Which solvable potential comes closest to a Coulomb potential with core polarization?

In the continuum in three dimensions, H = −½∇² + V(r) in atomic units, with V(r) = −1/r − 0.5/(r² + 1)². With n radial nodes, bound the levels (n = 0, ℓ = 3), (n = 1, ℓ = 2), (n = 2, ℓ = 1) and (n = 0, ℓ = 4) by pointwise comparison with solvable potentials. Errors, in brackets, are relative to the binding energy.

Bounds are rounded outwards (lower ones down, upper ones up). Errors and the gap come from the printed numbers.

Let U be V plus the centrifugal term. If U − W ≥ c everywhere, min–max puts each level above c plus W's level, and U − W ≤ c puts it below. Each c is proved in interval arithmetic, for rounded parameters. Only some of the forms tried are listed. On each side the last is the best, leaving aside any that barely improves on a simpler one or whose fitted range far exceeds the state's radius. Errors are measured from the middle of the node count's interval.

For n = 0, ℓ = 3, U = −1/r − 0.5/(r² + 1)² + 6/r², and a validated node count gives −0.0312680 < E < −0.0312679.
- The Kratzer form, W = ½[s(s − 1)/r² − b/r], has the level ½[−b²/(2n + 2s)²]. With s = 3.95 and b = 1.96: W = 5.82625/r² − 0.98/r and U − W ≥ −0.0005813, tightest at r ≈ 17. Adding ½[−(1.96/7.9)²] ≈ −0.0307771 gives E ≥ −0.031359 (0.29%).
- The oscillator form, W = ½[s(s − 1)/r² + b²r²], has the level ½[b(4n + 2s + 1)]. With s = 4 and b = 0.0111: W = 6/r² + 0.000061605r² and U − W ≤ −0.07464, tightest at r ≈ 20. Adding ½[0.0111·9] ≈ 0.04995 gives E ≤ −0.0246 (21%).
- Coulomb, with s = 4 and b = 2: W = 6/r² − 1/r and U − W ≤ 0, tightest at r = ∞. Adding ½[−(2/8)²] ≈ −0.0312500 gives E ≤ −0.031250 (0.057%).
- From above, the search found no gain, after rounding, from moving s away from 4 in the Coulomb form.
The gap is 0.35%. This is how far the two best curves lie from U:
r | 7.9 | 12 | 17 | 24 | 32
probability inside r | 2% | 15% | 48% | 85% | 98%
Kratzer, below | 0.000709 | 0.000097 | 1×10⁻⁷ | 0.000048 | 0.000126
Coulomb, above | 0.000124 | 0.000024 | 0.000006 | 0.000002 | 5×10⁻⁷

For n = 1, ℓ = 2, U = −1/r − 0.5/(r² + 1)² + 3/r², and a validated node count gives −0.031354 < E < −0.031353.
- Kratzer, with s = 2.94 and b = 1.96: W = 2.8518/r² − 0.98/r and U − W ≥ −0.000686, tightest at r ≈ 14. Adding ½[−(1.96/7.88)²] ≈ −0.030934 gives E ≥ −0.03162 (0.85%).
- Oscillator, with s = 3 and b = 0.00604: W = 3/r² + 0.0000182408r² and U − W ≤ −0.04974, tightest at r ≈ 30. Adding ½[0.00604·11] ≈ 0.03322 gives E ≤ −0.0165 (47%).
- Coulomb, with s = 3 and b = 2: W = 3/r² − 1/r and U − W ≤ 0, tightest at r = ∞. Adding ½[−(2/8)²] ≈ −0.031250 gives E ≤ −0.03125 (0.33%).

For n = 2, ℓ = 1, U = −1/r − 0.5/(r² + 1)² + 1/r², and a validated node count gives −0.031905 < E < −0.031904.
- Coulomb, with s = 2 and b = 2.33: W = 1/r² − 1.165/r and U − W ≥ 0, tightest at r = ∞. Adding ½[−(2.33/8)²] ≈ −0.04241 gives E ≥ −0.0425 (33%).
- Kratzer, with s = 1.9 and b = 1.97: W = 0.855/r² − 0.985/r and U − W ≥ −0.000392, tightest at r ≈ 19. Adding ½[−(1.97/7.8)²] ≈ −0.031894 gives E ≥ −0.03229 (1.2%).
- Oscillator, with s = 2 and b = 0.00369: W = 1/r² + 0.00000680805r² and U − W ≤ −0.03581, tightest at r ≈ 42. Adding ½[0.00369·13] ≈ 0.02399 gives E ≤ −0.0118 (63%).
- Coulomb, with s = 2 and b = 2: W = 1/r² − 1/r and U − W ≤ 0, tightest at r = ∞. Adding ½[−(2/8)²] ≈ −0.031250 gives E ≤ −0.03125 (2.1%).

For n = 0, ℓ = 4, U = −1/r − 0.5/(r² + 1)² + 10/r², and a validated node count gives −0.02000252 < E < −0.02000251.
- Kratzer, with s = 4.96 and b = 1.97: W = 9.8208/r² − 0.985/r and U − W ≥ −0.0003155, tightest at r ≈ 24. Adding ½[−(1.97/9.92)²] ≈ −0.0197187 gives E ≥ −0.020035 (0.16%).
- Oscillator, with s = 5 and b = 0.00611: W = 10/r² + 0.00001866605r² and U − W ≤ −0.05013, tightest at r ≈ 30. Adding ½[0.00611·11] ≈ 0.03361 gives E ≤ −0.0165 (18%).
- Coulomb, with s = 5 and b = 2: W = 10/r² − 1/r and U − W ≤ 0, tightest at r = ∞. Adding ½[−(2/10)²] ≈ −0.02000000 gives E ≤ −0.0200000 (0.013%).

By these comparisons, the step from (n = 2, ℓ = 1) up to (n = 1, ℓ = 2) is between −0.0004 and 0.0011, which leaves their order open.